The fourth electron miniband of a CdTe/CdMgTe superlattice with six layers in 20.8 nm

At zero in-plane momentum, an electron's envelope u(z) has H = −(d/dz) p (d/dz) + V, with p = (38.1/m) meV nm² for a relative mass m. These model layers repeat without end:

layer | material | d (nm) | V (meV) | m
1 | Cd0.7Mg0.3Te | 2 | 360 | 0.12
2 | CdTe | 6 | 0 | 0.1
3 | Cd0.7Mg0.3Te | 2 | 360 | 0.12
4 | CdTe | 5 | 0 | 0.1
5 | Cd0.7Mg0.3Te | 0.8 | 360 | 0.12
6 | CdTe | 5 | 0 | 0.1

Enclose miniband 4 for all Bloch vectors, in meV.

All bounds are rounded outwards (lower ones down, upper ones up). Widths, gaps and percentages come from the printed bounds.

A free (Neumann) cut lets u jump, so it can only lower the levels. A hard (Dirichlet) one forces u = 0, and can only raise them. Neither leaves any dependence on the Bloch vector. Cutting all six interfaces leaves boxes with levels V + p(jπ/d)², from j = 0 if free and j = 1 if hard. Here p ≈ 317.5, 381.0, 317.5, 381.0, 317.5, 381.0 and pπ²/d² ≈ 783.4, 104.5, 783.4, 150.4, 4896, 150.4. Rounded outwards, the free levels start 0, 0, 0, 104, 150 and the hard ones 105, 151, 151, 418, 602.

Cutting through the middles of layers 1, 3 and 5 leaves three wells.

between layers | lowest free levels ≥ | lowest hard levels ≤
1 and 3 | 47.4, 183.9, 394.0 | 62.3, 249.0, 559.3
3 and 5 | 48.0, 214.7 | 93.6, 374.7
5 and 1 | 48.0, 214.7 | 93.6, 374.7

Sorted, these put miniband 4 in [183.9, 249.0] and miniband 5 above 214.7, which doesn't separate them.

Each level is certified by a count. A layer's solution with end values u and w gives ⟨H − E⟩ = a(u² + w²) − 2buw, where q = √(|E − V|/p), a = pq cot qd and b = pq/sin qd (hyperbolic if E < V). Adding these forms gives an exact Schur complement, a cyclic matrix in which neighbouring interfaces couple by −b (the last by +b if u is antiperiodic). So the levels below E number Σ ⌊qd/π⌋, over layers with E > V, plus that matrix's negative pivots (Wittrick–Williams).

By Floquet theory the bottom of miniband 4 is the fourth antiperiodic level. At E = 197.8, with p and q unrounded in the later columns:

layer | E − V | q | qd | a | b
1 | −162.2 | 0.7147 | 1.429 | 254.533 | 115.277
2 | 197.8 | 0.7205 | 4.323 | 112.594 | −296.714
3 | −162.2 | 0.7147 | 1.429 | 254.533 | 115.277
4 | 197.8 | 0.7205 | 3.603 | 552.632 | −617.061
5 | −162.2 | 0.7147 | 0.572 | 439.214 | 376.046
6 | 197.8 | 0.7205 | 3.603 | 552.632 | −617.061

From the interface before layer 1, the diagonal is 807.165, 367.127, 367.127, 807.165, 991.846, 991.846 and the corner entry −617.061. These rounded entries have pivots 807, 351, 116, 693, 442, 0.23, of the same signs as the exact ones, so the count is 3 + 0 = 3 and the bottom is above 197.8.

The top of miniband 4 is the fourth periodic level. At E = 210.2:

layer | E − V | q | qd | a | b
1 | −149.8 | 0.6869 | 1.374 | 247.952 | 117.978
2 | 210.2 | 0.7428 | 4.457 | 74.004 | −292.511
3 | −149.8 | 0.6869 | 1.374 | 247.952 | 117.978
4 | 210.2 | 0.7428 | 3.714 | 439.330 | −522.587
5 | −149.8 | 0.6869 | 0.550 | 436.040 | 377.584
6 | 210.2 | 0.7428 | 3.714 | 439.330 | −522.587

From the interface before layer 1, the diagonal is 687.282, 321.956, 321.956, 687.282, 875.370, 875.370 and the corner entry 522.587. These rounded entries have pivots 687, 302, 38.4, 324, 33.6, −51.2, of the same signs as the exact ones, so the count is 3 + 1 = 4 and the top is below 210.2.

Bisecting on the same count gives the levels for each choice of cut:

cut at | bottom ≥ | top ≤ | excess over the last row's width | time
every interface | 104 | 418 | 2443% | –
every barrier | 183.9 | 249.0 | 427% | 0.3 s
middle of layer 1 only | 193.5 | 220.1 | 115% | 50 ms on average
middle of layer 2 only | 87 | 211 | 904% | –
middle of layer 3 only | 193.5 | 220.1 | 115% | –
middle of layer 4 only | 93 | 227 | 985% | –
middle of layer 5 only | 197.80 | 210.15 | none to these digits | –
middle of layer 6 only | 93 | 227 | 985% | –
no cut | 197.80 | 210.15 | – | 60 ms

The free cut in layer 1 loses about 4.3 at the bottom. Adding γu² just after it and subtracting γu² just before it changes nothing in the uncut crystal, but makes the bound 196.59 at γ = 45, 197.80 at γ = 89 and 185.13 at γ = 180 meV nm. These γ are chosen from the uncut crystal's edge state, as about half, once and twice its p(du/dz)/u ≈ 89.4 there.

With no cut, the bottom is also at most 197.81 and the top at least 210.14, so the width lies in [12.33, 12.35]. Miniband 3 ends in [87.86, 87.87], so the gap below lies in [109.93, 109.95]. Miniband 5 starts in [233.40, 233.41], so the gap above lies in [23.25, 23.27].